Charge transfer with five strictly correlated electrons on 9 sites of a square lattice

A finite lattice model has five electrons, at most one per site. The sites are A (1,0), B (2,0), C (0,1), D (1,1), E (2,1), F (1,2), G (2,2), H (1,3), J (2,3):

    A B
  C D E
    F G
    H J

The Coulomb pair energy 60/r is rounded to w = 60, 42, 30, 27, 21, 20, 19 at squared distances r² = 1, 2, 4, 5, 8, 9, 10. For 0 ≤ x ≤ 0.7 the mean occupations are ρ = A 0.5, B 0.7, C 0.2 + x, D 0.8 − x, E 1 − x, F 0.5, G 0.7, H 0.3, J 0.3 + x. A plan is a mixture of configurations (lists of occupied sites) with these means, and V(x) is the least mean repulsion of any plan.

The pair energies are
   B  C  D  E  F  G  H  J
A 60 42 60 42 30 27 20 19
B    27 42 60 27 30 19 20
C       60 30 42 27 27 21
D          60 60 42 30 27
E             42 60 27 30
F                60 60 42
G                   42 60
H                      60

Lower bounds. For a potential u on the sites, let c be the least of repulsion minus summed u over the 126 configurations. Averaging over a plan gives V(x) ≥ c + Σ u_i ρ_i(x), a line of slope u_C + u_J − u_D − u_E. Each u below is optimal at the stated x, and a configuration that attains c is in brackets.
1. At x = 0, u = (60, 62, 26, 98, 100, 64, 81, 0, 15) has c = 372 − 301 = 71 (ABDGH) and Σuρ = 350.2 − 157x, so V ≥ 421.2 − 157x.
2. At x = 0.7, u = (16, 17, 0, 39, 40, 39, 55, 16, 28) has c = 321 − 104 = 217 (ABCGH) and Σuρ = 162.3 − 51x, so V ≥ 379.3 − 51x.
3. Lines 1 and 2 cross at x ≈ 0.40, where u = (34, 36, 4, 70, 74, 58, 77, 0, 14) has c = 372 − 217 = 155 (ABDGH) and Σuρ = 260.1 − 126x, so V ≥ 415.1 − 126x.
4. Lines 1 and 3 cross at x ≈ 0.20, where u = (57, 59, 26, 95, 99, 61, 80, 0, 17) has c = 387 − 308 = 79 (ABDGJ) and Σuρ = 341.6 − 151x, so V ≥ 420.6 − 151x.
5. Lines 2 and 3 cross at x ≈ 0.48, where u = (30, 31, 0, 65, 68, 54, 72, 16, 30) has c = 372 − 214 = 158 (ABDGH) and Σuρ = 247.9 − 103x, so V ≥ 405.9 − 103x.
6. Lines 3 and 4 cross at x = 0.22, where u = (38, 40, 7, 76, 80, 61, 80, 0, 17) has c = 387 − 251 = 136 (ABDGJ) and Σuρ = 280.8 − 132x, so V ≥ 416.8 − 132x.
7. Lines 2 and 5 cross at x ≈ 0.51, where u = (19, 20, 0, 42, 43, 42, 58, 16, 28) has c = 321 − 113 = 208 (ABCGH) and Σuρ = 174.9 − 57x, so V ≥ 382.9 − 57x.
8. Lines 3 and 6 cross at x ≈ 0.28, where u = (36, 38, 5, 72, 76, 59, 78, 0, 15) has c = 372 − 224 = 148 (ABDGH) and Σuρ = 267.8 − 128x, so V ≥ 415.8 − 128x.

Upper bounds. At both ends, and wherever the highest line changes, a plan attains it:
x = 0: 0.3 ADEGH + 0.3 BDEFJ + 0.2 ABEFG + 0.2 BCDEG costs 0.3·410 + 0.3·410 + 0.2·438 + 0.2·438 = 421.2.
Lines 1 and 4, x = 0.6/6 = 0.1: 0.2 ACEFG + 0.2 BDEFJ + 0.2 BDEGH + 0.1 ABDGJ + 0.1 ABEFJ + 0.1 ADEGH + 0.1 BCDEG costs 0.2·402 + 0.2·410 + 0.2·412 + 0.1·387 + 0.1·372 + 0.1·410 + 0.1·438 = 405.5.
Lines 4 and 6, x = 3.8/19 = 0.2: 0.2 ABEFJ + 0.2 ACEFG + 0.2 BCDGJ + 0.2 BDEGH + 0.1 ADEGH + 0.1 BDEFJ costs 0.2·372 + 0.2·402 + 0.2·356 + 0.2·412 + 0.1·410 + 0.1·410 = 390.4.
Lines 6 and 8, x = 1/4 = 0.25: 0.2 ABEFJ + 0.2 BCDGJ + 0.15 ACEFG + 0.15 ADEGH + 0.15 BDEGH + 0.1 BCEFJ + 0.05 BDFGJ costs 0.2·372 + 0.2·356 + 0.15·402 + 0.15·410 + 0.15·412 + 0.1·341 + 0.05·410 = 383.8.
Lines 8 and 3, x = 0.7/2 = 0.35: 0.3 BCEFJ + 0.2 ABDGH + 0.15 AEFGJ + 0.15 BCDGJ + 0.05 ACEFG + 0.05 ACEGJ + 0.05 ADEGH + 0.05 BDEGH costs 0.3·341 + 0.2·372 + 0.15·412 + 0.15·356 + 0.05·402 + 0.05·358 + 0.05·410 + 0.05·412 = 371.
Lines 3 and 5, x = 9.2/23 = 0.4: 0.3 BCEFJ + 0.2 ABDGH + 0.2 AEFGJ + 0.2 BCDGJ + 0.1 ACEGH costs 0.3·341 + 0.2·372 + 0.2·412 + 0.2·356 + 0.1·344 = 364.7.
Lines 5 and 7, x = 23/46 = 0.5: 0.2 ABFGJ + 0.2 ACEGH + 0.2 BCDGJ + 0.2 BCEFJ + 0.1 ACEFJ + 0.1 BDGHJ costs 0.2·375 + 0.2·344 + 0.2·356 + 0.2·341 + 0.1·340 + 0.1·372 = 354.4.
Lines 7 and 2, x = 3.6/6 = 0.6: 0.2 ABCGJ + 0.2 ACEFJ + 0.2 BCFGJ + 0.2 BDGHJ + 0.1 ACEGH + 0.1 BCEFJ costs 0.2·333 + 0.2·340 + 0.2·356 + 0.2·372 + 0.1·344 + 0.1·341 = 348.7.
x = 0.7: 0.3 ACEFJ + 0.2 ABCGJ + 0.2 BCFGJ + 0.2 BCGHJ + 0.1 BDGHJ costs 0.3·340 + 0.2·333 + 0.2·356 + 0.2·333 + 0.1·372 = 343.6.
Mixing neighbouring plans attains it in between, so V is exact throughout. Its greatest sag below its end-to-end chord is 12.16, and relative to that the largest gap was 51% with 2 lines, 15% with 3 or 4, 4.4% with 5 or 6 and 1.1% with 7.

At a kink two potentials are optimal, so their difference stops a combination of counts n from fluctuating:
x | slope | in every optimal plan
0.1 | −157 → −151 | 5n(J) + 3n(CH) + 2n(EG) = 7, and also n(CHJ) = 1
0.2 | −151 → −132 | n(FGHJ) = 2
0.25 | −132 → −128 | n(H) − n(DE) = −1
0.35 | −128 → −126 | 2n(H) + n(CFGJ) = 3
0.4 | −126 → −103 | 21n(HJ) + n(ACF) − n(E) = 22, and also n(DE) = 1
0.5 | −103 → −57 | 11n(CH) + 9n(J) − n(F) − 3n(G) − 12n(D) − 14n(E) = 5, and also n(ABDE) = 2
0.6 | −57 → −51 | n(CHJ) = 2
For any bias b between −103 and −57, V(x) − bx is least at x = 0.5.